Extinction rate of a population with one-way infection

Each site of an infinite chain is empty (0) or holds a particle (1). Strings of adjacent sites change as follows:
1 → 0 at rate 1
10 → 11 at rate 0.5
Bound the gap α above the empty state: the supremum of the rates at which the mean particle number decays exponentially from every finite start.

Bounds are rounded outwards (lower ones down, upper ones up). Percentages come from the printed bounds.

Let [w] count the occurrences of a pattern w, with * for any site, and let a prime denote the expected rate of change. Empty sites can be eliminated, as in [10] = [1] − [11]. Then
[1]′ = −0.5[1] − 0.5[11]
[11]′ = 0.5[1] − 2.5[11] + 0.5[1*1] − 0.5[111]

Lower bounds. These equations need not close. It is enough to find a combination F, at least a multiple of the particle number, with F′ ≤ −γF in every finite configuration; then α ≥ γ.
- F = [1] has F′ = −0.5[1] − 0.5[11]. On the configurations 1, 11, 101, 111, 1001, 1011, 1101, 1111, −F′/F is 0.50, 0.75, 0.50, 0.83, 0.50, 0.67, 0.67, 0.88. In general −F′ − 0.5F = 0.5[11] ≥ 0, so α ≥ 0.5.
- F = 15[1] − 4[11] = 11[1] + 4[01] has F′ = −9.5[1] + 2.5[11] − 2[1*1] + 2[111]. On the configurations 1, 11, 101, 111, 1001, 1011, 1101, 1111, −F′/F is 0.63, 0.63, 0.70, 0.64, 0.63, 0.68, 0.68, 0.64. In general −F′ − 0.63F = 0.05[1] + 0.02[11] + 2[101] ≥ 0, so α ≥ 0.63.

Upper bounds. Ending the process once its particles span more than 3 sites only speeds the decay. The shapes 1, 11, 101, 111 then have the generator G = [[−1.5,0.5,0,0], [2,−2.5,0,0.5], [2,0,−3,0.5], [0,2,1,−3.5]]. The vector f = (9, 14, 11, 14) has −Gf = (6.5, 10, 8, 10) ≤ 0.728f, so α ≤ 0.728. Widths 2, 4, 6, 9, 12 with f optimized give 0.882, 0.667, 0.6420, 0.63868, 0.638546 (the last in 3 s).

An F with F′ ≥ −γF likewise gives α ≤ γ. Linear programs over the patterns up to each length, verified in integers, give:
length | α ≥ | α ≤ | seconds
1 | 0.500 | 1.00 | 0.1
2 | 0.6339 | 0.720 | 0.2
3 | 0.63810 | 0.664 | 0.2
4 | 0.638480 | 0.6466 | 0.2
5 | 0.638530 | 0.6412 | 0.2
6 | 0.638530 | 0.63943 | 0.3
8 | 0.638530 | 0.63864 | 5

So 0.638530 ≤ α ≤ 0.638546, a width of 0.0025% of the upper bound. Counts of single sites reach 78% of the upper bound.